Slowest relaxation of a stirred mixture of 3 species

N particles react by
2A ⇌ A + C, k = 2 forward, 6 back
A + B ⇌ 2B, k = 1 forward, 1 back
A + B ⇌ B + C, k = 2 forward, 6 back
at rates k·nn′/N, or k·n(n − 1)/N for like reactants. Bound the master equation's least nonzero decay rate Δ, over all compositions, as N → ∞.

All bounds are rounded outwards (lower ones down, upper ones up). The percentage width comes from the printed bounds.

Write dp/dt = −Hp/N. Detailed balance holds at A:B:C = 3:3:1, so H is similar to a sum of positive terms hᵢⱼ, one for each pair of particles. Two particles: H = [[4,−6], [−4,6]] on AA,AC; H = [[3,−2,−6], [−1,2,0], [−2,0,6]] on AB,BB,BC; and H = 0 on any other pair. So a pair term has norm 10.

Upper bounds. The fractions obey a′ = −2a² − 3ab + 6ac + b² + 6bc, b′ = ab − b², c′ = 2a² + 2ab − 6ac − 6bc. Near an equilibrium, linear observables are eigenfunctions up to an error of order 1/√N, so each nonzero eigenvalue x of the linearized dynamics is at least Δ. Among the species present, its matrix is minus the Jacobian. For absent species it is instead minus the rate matrix of one such particle in that background, which counts as lost when a reaction leaves two of them. For example, by composition A:B:C,
0:0:1 has [[6,0,0], [0,6,0], [0,0,0]], x(x − 6)² = 0, so Δ ≤ 6.
3:0:1 has [[6,0,−18], [0,3,0], [−6,0,18]]/4, x(4x − 3)(x − 6) = 0, so Δ ≤ 3/4.
3:3:1 has [[15,−3,−36], [−3,3,0], [−12,0,36]]/7, x(7x² − 54x + 36) = 0, so Δ ≤ (27 − 3√53)/7 ≤ 0.7371.

Lower bounds. H² sums products of pair terms that coincide (≥ 0), share one particle (T) or are disjoint (R ≥ 0). If T + tR ≥ κH for n particles and some fixed t, averaging over the n-subsets of N particles gives T + tR(n − 3)/(N − 3) ≥ κH(N − 2)/(n − 2). For large N the left side is at most H², so Δ ≥ κ/(n − 2). For n = 3, κ is the least generalized eigenvalue away from the zero mode. On the classes of connected states on which H acts:
AAA,AAC,ACC: H = [[12,−12,0], [−12,16,−12], [0,−4,12]], T = [[168,−216,144], [−216,288,−216], [48,−72,72]], (κ − 2)(κ − 18) = 0, κ = 2
AAB,ABB,ABC,BBB,BBC,BCC: H = [[10,−2,−12,0,0,0], [−2,8,0,−6,−12,0], [−8,0,15,0,−2,−12], [0,−2,0,6,0,0], [0,−4,−1,0,14,0], [0,0,−2,0,0,12]], T = [[114,−26,−186,12,48,144], [−26,76,30,−54,−156,0], [−124,20,216,0,−48,−216], [4,−18,0,30,12,0], [16,−52,−24,12,144,0], [16,0,−36,0,0,72]], 19κ⁵ − 658κ⁴ + 7683κ³ − 35260κ² + 54444κ − 576 = 0, κ = 0.01065
So Δ ≥ 0.0106.
For n = 4, t = 1, κ is the least generalized eigenvalue away from the zero mode. On the classes of connected states on which H acts:
AAAA,AAAC,AACC,ACCC: H = [[24,−18,0,0], [−24,30,−24,0], [0,−12,28,−18], [0,0,−4,18]], T + R = [[768,−792,432,0], [−1056,1320,−1152,432], [288,−576,864,−648], [0,48,−144,216]], (κ − 20)(κ² − 50κ + 216) = 0, κ = 25 − √409
the 10 states connected to AAAB: κ = 0.1127
So Δ ≥ 0.0563.

Lower bounds on Δ as n grows. Knabe's version uses only the n-particle gap ε and the pair term's norm, and the other columns are κ/(n − 2):
n | largest matrix | gap ε of H ≥ | Knabe (ε − 10)/(n − 2) | t = 0 | t = 1 | t = 100 | seconds
3 | 6 | 2.779 | none | 0.0106 | 0.0106 | 0.0106 | 0.02
4 | 10 | 2.943 | none | 0.0325 | 0.0563 | 0.141 | 0.03
5 | 15 | 3.139 | none | 0.0469 | 0.0919 | 0.247 | 0.02
7 | 28 | 3.641 | none | 0.0641 | 0.149 | 0.415 | 0.03
10 | 55 | 4.686 | none | 0.0769 | 0.221 | 0.580 | 0.04
15 | 120 | 7.175 | none | 0.0865 | 0.326 | 0.696 | 0.09
25 | 325 | 14.37 | 0.19 | 0.0937 | 0.497 | 0.7342 | 0.7

So 0.7342 ≤ Δ ≤ 0.7371, a width of 0.39% of the upper bound. A worst state (uncertified) at n = 25, t = 100 has mean composition 44:41:15%, against 43:43:14% for the best equilibrium above.